Temple and Schur bounds for Cr₄ as a cubane

All 4 sites are Cr³⁺ (s = 3/2). H = Σ J Sᵢ·Sⱼ over 6 bonds (model values, cm⁻¹):
J = 20 on 2–3
J = 16 on 1–4
J = 5 on 3–4
J = 4 on 1–2, 1–3, 2–4
Bound E(S), the lowest energy of total spin S, and find the ground state's spin.

Bounds are rounded outwards (lower ones down, upper ones up), and the terms of Schur's sum are rounded up. Errors and differences come from the printed numbers.

With S(…) summing spins, H is H₀ = 16 S₁·S₄ + 20 S₂·S₃ + 4 S(1,4)·S(2,3) plus V = S₃·S₄. If S(1,4) and S(2,3) have spins a and b, H₀ has Kambe's levels ε = 6 a(a+1) + 8 b(b+1) + 2 S(S+1) − 135. Also S₃·S₄ ≥ −(3/2)×(3/2 + 1) = −3.75.

By Weyl, a sector's nth level is at least its nth ε − 3.75; ρ is this bound for n = 2. Its first Kambe state has ⟨H⟩ = η ≥ E, where each bond of V adds J × projection factors × the dot product of the groups it joins. V's squared elements w to other states follow from 6j symbols, and only nonzero ones are listed. Temple gives E ≥ η − Σw/(ρ − η) if η < ρ. The Schur complement gives E ≥ L if L < ρ and Σ w/(ε − 3.75 − L) ≤ η − L.

S = 0, 4 multiplets: (a, b) = (0, 0) at ε = −135, (1, 1) at −107, (2, 2) at −51, (3, 3) at 33.
  η = −135 + 0 = −135, and ρ = −110.75.
  To (1, 1) at −107: w = 75/16 = 4.6875
  Temple: E ≥ −135 − 4.6875/24.25 ≥ −135.194.
  Schur: L = −135.192 works, as 4.6875/24.442 ≤ 0.1918 ≤ 0.192.

S = 1, 9 multiplets: (a, b) = (1, 0) at ε = −119, (0, 1) at −115, (1, 1) at −103, (2, 1) at −79, …
  η = −119 + 0 = −119, and ρ = −118.75.
  To (0, 1) at −115: w = 25/16 = 1.5625
  To (1, 1) at −103: w = 5/8 = 0.625
  To (2, 1) at −79: w = 5/2 = 2.5
  Temple: E ≥ −119 − 4.6875/0.25 ≥ −137.750, worse than Weyl's −122.75.
  Schur: L = −120.195 works, as 1.5625/1.445 + 0.625/13.445 + 2.5/37.445 ≤ 1.0814 + 0.0465 + 0.0668 = 1.1947 ≤ 1.195.

Diagonalization certifies −135.169588 ≤ E(0) ≤ −135.169587. Errors from that upper end, relative to η − E ≈ −135 + 135.169587 = 0.169587, with Schur and Ritz keeping the lowest Kambe states exactly:
  Weyl: ≥ −138.75 (2111%)
  Temple: ≥ −135.194 (14%)
  1 state: ≥ −135.192 (13%), ≤ −135 (100%)
  2 states: ≥ −135.169593 (<0.01%), ≤ −135.16941 (0.10%)

For other spins Weyl gives E(2) ≥ −98.75 from (1, 1), E(3) ≥ −62.75 from (2, 1), E(4) ≥ −14.75 from (2, 2), and no less for the rest. So S = 0 is lowest, by between −120.195 + 135.169587 = 14.974587 and −119 + 135.169588 = 16.169588 cm⁻¹.